Vibrational levels v = 0 to 7 of ²³Na⁷⁴Ge

The ⁴Σ⁻ state of ²³Na⁷⁴Ge, not rotating and with electron spin ignored, is modelled in cm⁻¹ on the whole line by

H = −0.9422 d²/dx² + V, V = 12360y² − 300y³ + 1900y⁴ + 600y⁵ + 200y⁶, y = 1 − e⁻ˣ < 1.

Here x = 0.99(r − 2.723) for a bond length r in Å, and the reduced mass 17.536 u gives the kinetic coefficient K = 0.9422. V was fitted to CCSD(T)/def2-TZVPP energies from 2.40 to 3.30 Å (rms error 0.3 cm⁻¹ about its unrounded minimum) and made to keep a single well outside that range; the rounded numbers define H.

Enclose the eigenvalues E₀ < … < E₇. Could a single Morse curve have these 8 levels? All claims are about this model, not about experiment.

Bounds, including derived ones and any figure marked "at least", are rounded outwards (lower ones down, upper ones up). Unless stated otherwise, widths and differences come from the printed numbers.

A lower bound on E₇ from a trial function needs one on E₈ first. The Morse curve M = 12600(y − 0.0007)² − 9 lies under V, since V − M ≈ 8.994 + 17.64y − 240y² − 300y³ + 1900y⁴ + 600y⁵ + 200y⁶ is never negative for y ≤ 1 (Sturm's theorem). Its levels, 217.7623(v + ½) − 0.9422(v + ½)² − 9, are lower bounds by the min–max principle: E₀ ≥ 99.6, E₁ ≥ 315.5, E₂ ≥ 529.5, E₃ ≥ 741.6, E₄ ≥ 951.8, E₅ ≥ 1160.1, E₆ ≥ 1366.6, E₇ ≥ 1571.2 and E₈ ≥ 1773.9.

As trial functions take φ_v = exp(−(114.92 − v)x − 115.5e⁻ˣ) L_v^(229.84 − 2v)(231e⁻ˣ), with L a Laguerre polynomial. They are the eigenfunctions of a Morse curve close to 12569(y − 0.000693)², and their mean energies ε and variances σ² are rational. Kato's inequalities, ε − σ²/(β − ε) ≤ E_v ≤ ε + σ²/(ε − α) for E_(v−1) ≤ α < ε < β ≤ E_(v+1), pass each level's best bound so far to its neighbour. Going down, the first step is 1576.23807 − 17.822/(1773.9 − 1576.23807) for E₇. Going up from E₀ ≤ 107.7866, the first step is 322.09526 + 3.3556/214.30866 for E₁.

v | ε | σ² | lower | upper
0 | 107.78658 | 1.746 | 107.7784 | 107.7866
1 | 322.09526 | 3.3556 | 322.0794 | 322.1110
2 | 534.88721 | 4.6883 | 534.8650 | 534.9093
3 | 746.16668 | 5.4394 | 746.1407 | 746.1925
4 | 955.93774 | 5.8947 | 955.9094 | 955.9659
5 | 1164.20425 | 6.9622 | 1164.1705 | 1164.2377
6 | 1370.96987 | 10.198 | 1370.9201 | 1371.0192
7 | 1576.23807 | 17.822 | 1576.1479 | 1576.3250

Lehmann's method uses all functions at once: if (H − λ)(H − 1773.9) is negative on a j-dimensional space, at least j levels lie between λ and 1773.9, and as at most 8 lie below that, E_(8−j) > λ. Take exp(−(107.92 + k)x − 115.5e⁻ˣ) for k = 0, …, N − 1, which span φ₀ to φ₇ at N = 8. With Ritz values from above, the widths for some of the levels, in parts per million of the fundamental (214.3 cm⁻¹), are as follows. The first row is the table above, and the others are taken before rounding. Only the first row's time includes optimizing the exponents.

functions | E₀ | E₁ | E₃ | E₅ | E₆ | E₇ | time
one each | 38 | 150 | 240 | 310 | 460 | 830 | 800 ms
N = 8 | <0.001 | 0.0042 | 2.4 | 37 | 99 | 390 | 9 ms
N = 12 | <0.001 | <0.001 | <0.001 | 0.0018 | 0.031 | 17 | 10 ms
N = 16 | <0.001 | <0.001 | <0.001 | <0.001 | <0.001 | 0.0014 | 20 ms

For v = 4, ε is provably below E_v (by 0.00069), so the mean alone would have been a false upper bound. The best of these enclosures for ²³Na⁷⁴Ge, rounded outwards, are:

v | E_v | E_v − 2E_(v−1) + E_(v−2)
0 | [107.78115, 107.78116] | –
1 | [322.09074, 322.09075] | –
2 | [534.88489, 534.88490] | [−1.51546, −1.51542]
3 | [746.16658, 746.16659] | [−1.51248, −1.51244]
4 | [955.93843, 955.93844] | [−1.50986, −1.50982]
5 | [1164.20275, 1164.20276] | [−1.50755, −1.50751]
6 | [1370.96153, 1370.96154] | [−1.50556, −1.50552]
7 | [1576.21649, 1576.21650] | [−1.50384, −1.50380]

A Morse spectrum has equal second differences, so these levels are not one. Extrapolating it from the lowest three gives 21E₂ − 35E₁ + 15E₀ for v = 7. That lies in [1576.12369, 1576.12440], and is too low by at least 0.092 cm⁻¹.

Gaps and ratios use the printed bounds unless stated. Intermediate decimals and uncertified values are each rounded from full precision.